The ⁵D terms of g¹² with Coulomb repulsion on a sphere: a test of Hund's first rule by pair counting

Twelve electrons occupy the 18 states of one l = 4 shell, without spin–orbit coupling. With n_λ the number of pairs of orbital angular momentum λ,
H = 100 n₀ + 17 n₁ + 20 n₂ − 7 n₃ − n₄ − 17 n₅ − 6 n₆ − 18 n₇ + 20 n₈,
scaled and rounded from Coulomb repulsion on a sphere's surface, less its monopole part. Bound E, the lowest of the eight ⁵D terms, and compare it with the term that Hund's rules pick.

Bounds are rounded outwards (lower ones down, upper ones up), and the distance to Hund's term up. Gaps and percentages come from the printed numbers.

Hund's term ⁷M occurs once and contains the determinant with m = 4, …, −4 up and m = 4, 3, 2 down. That has n₀ = 1/3, n₁ = 4, n₂ = 5/3, n₃ = 28/3, n₄ = 3, n₅ = 599/39, n₆ = 13/3, n₇ = 290/13 and n₈ = 17/3, so E(⁷M) ≈ −508.97.

Minimizing ⟨H⟩ over mean n_λ ≥ 0, under conditions that every state obeys, bounds E from below. Of the 66 pairs, spin 2 makes Y = n₁ + n₃ + n₅ + n₇ = S(S + 1)/2 + 3·12·10/8 = 48 triplets. L = 2 fixes X = 2 n₁ + 6 n₂ + 12 n₃ + 20 n₄ + 30 n₅ + 42 n₆ + 56 n₇ + 72 n₈ at 6 + 12·10·20 = 2406. So E ≥ −932.1, at n₅ = 519/13, n₆ = 18 and n₇ = 105/13. The squares of the charge and spin multipoles of rank k ≤ 8 can't be negative: G_k = 12 + 2 Σ R_k n_λ ≥ 0 and G′_k = 36 + 2 (Σ_(λ odd) − 3 Σ_(λ even)) R_k n_λ ≥ 0, with the 6j symbol R_k = 9(−1)^λ{4 4 λ; 4 4 k}. The six holes form pairs too. In a channel of w = 2λ + 1 (singlet) or 3(2λ + 1) (triplet) states, reordering the operators counts h_λ = n_λ + w(1 − 2·12/18) ≥ 0 of them, so n₀ ≥ 1/3, n₁ ≥ 3, n₂ ≥ 5/3, n₃ ≥ 7, n₄ ≥ 3, n₅ ≥ 11, n₆ ≥ 13/3, n₇ ≥ 15 and n₈ ≥ 17/3. With v particles unpaired (the seniority), the quasi-spin Casimir gives n₀ = (12 − v)(8 − v)/36. The levels divide into 2 with v = 4 and 6 with v = 6, so n₀ ≤ 8/9.

Each step imposes the violated condition that raises the bound most. Only the closest runners-up are named, and bounds come from the unrounded minima.
1. G₂ = 12 + (1540 n₀ + 1309 n₁ + 883 n₂ + 334 n₃ − 230 n₄ − 665 n₅ − 791 n₆ − 392 n₇ + 784 n₈)/770 is −45.1 there. Imposing G₂ ≥ 0 gives E ≥ −664.8, at n₃ = 265/16, n₄ ≈ 16.33, n₇ = 503/16 and n₈ ≈ 1.67. In its place, n₈ ≥ 17/3 would give −778.3, n₁ ≥ 3 would give −833.4 and G′₆ (which was −21) would give −834.8.
2. G₄ = 12 + (2002 n₀ + 1001 n₁ − 299 n₂ − 949 n₃ − 467 n₄ + 581 n₅ + 721 n₆ − 784 n₇ + 196 n₈)/1001 is −35.6 there. Imposing G₄ ≥ 0 gives E ≥ −534.5, at n₁ = 8.29, n₃ ≈ 13.39, n₅ ≈ 0.0397, n₆ = 18 and n₇ ≈ 26.28. In its place, n₅ ≥ 11 would give −585.1, n₈ ≥ 17/3 would give −587.5 and G′₇ (which was −20) would give −615.7.
3. Imposing n₀ ≥ 1/3 gives E ≥ −513.6, at n₀ = 1/3, n₁ = 157/20, n₃ ≈ 13.46, n₅ ≈ 0.310, n₆ = 53/3 and n₇ = 343/13. In its place, n₅ ≥ 11 would give −521.5.
4. Imposing n₅ ≥ 11 gives E ≥ −501.0, at n₀ = 1/3, n₁ ≈ 1.89, n₃ ≈ 18.51, n₅ = 11, n₆ ≈ 11.71, n₇ ≈ 16.60 and n₈ ≈ 5.96. In its place, n₈ ≥ 17/3 would give −501.6.
5. Imposing n₂ ≥ 5/3 gives E ≥ −498.3, at n₀ = 1/3, n₁ ≈ 2.31, n₂ = 5/3, n₃ ≈ 15.94, n₅ = 11, n₆ ≈ 11.07, n₇ ≈ 18.76 and n₈ ≈ 4.93. In its place, G′₄ (which was −17) would give −500.1.
6. Imposing n₈ ≥ 17/3 gives E ≥ −496.7, at n₀ = 1/3, n₁ ≈ 1.56, n₂ = 5/3, n₃ = 497/30, n₅ ≈ 12.33, n₆ = 31/3, n₇ = 228/13 and n₈ = 17/3. In its place, n₄ ≥ 3 would give −497.7.
7. Imposing n₁ ≥ 3 gives E ≥ −490.6, at n₀ = 1/3, n₁ = 3, n₂ = 5/3, n₃ = 35/4, n₄ = 335/44, n₅ = 839/52, n₆ ≈ 2.72, n₇ = 523/26 and n₈ = 17/3. In its place, G₇ (which was −7.1) would give −493.3.
8. Imposing n₆ ≥ 13/3 gives E ≥ −487.3, at n₀ = 1/3, n₁ = 3, n₂ = 5/3, n₃ ≈ 9.83, n₄ = 6, n₅ ≈ 15.68, n₆ = 13/3, n₇ ≈ 19.49 and n₈ = 17/3. In its place, G₅ (which was −1.8) would give −488.9.
Now all 25 hold. The linear program's multipliers give a certificate, in which no term after the first is negative in this sector. Using Σ n_λ = 66,
H = −76009/156 + (4235/702) G₂ + (3304/39) h₀ + (413/39) h₂ + (58/3) h₈ + (197/13) h₁ + (80/39) h₆ − (148/13) (Y − 48) − (113/936) (X − 2406) ≥ −76009/156.

The best ⁵D vector in 84 determinants, with n_λ ≈ 0.35, 3.88, 1.97, 9.93, 4.05, 14.95, 5.89, 19.24, 5.73, gives E ≤ −453.9. Its excess of 33.4 over −487.3 comes from the certificate's terms (multiplier times value in the unrounded state), led by (197/13)·0.880 for h₁ (40%), (4235/702)·1.74 for G₂ (31%), (413/39)·0.304 for h₂ (10%), (80/39)·1.56 for h₆ (10%) and (3304/39)·0.0202 for h₀ (5%). The linear program (5 ms) leaves a gap of 61% of 55.1, that vector's distance to ⁷M. For O cubic in the fermion operators, O†O + OO† ≥ 0 has no three-body part. These T1 and T2 conditions (0.1 s) raise the bound to −470.4 (gap 30%).
So 38.5 ≤ E − E(⁷M) ≤ 55.1, with the lower bound from the run with T1 and T2, whose own certificate isn't printed. The ⁵D terms obey Hund's first rule, as is proved from step 4 on.

Lower and upper bounds on the lowest term of each of these types, measured from ⁷M:
term | how many | linear program | + T1, T2 | at most
⁵S | 2 | 22.3 | 40.3 | 76.6
⁵P | 3 | 22.1 | 39.5 | 56.1
⁵D | 8 | 21.6 | 38.5 | 55.1
⁵F | 7 | 20.9 | 37.4 | 58.1
⁵G | 10 | 19.9 | 36.2 | 52.0
⁵H | 9 | 18.7 | 34.9 | 51.7
⁵I | 10 | 17.3 | 33.5 | 52.3
⁵K | 8 | 16.8 | 31.8 | 47.3
⁵L | 8 | 16.3 | 30.2 | 49.1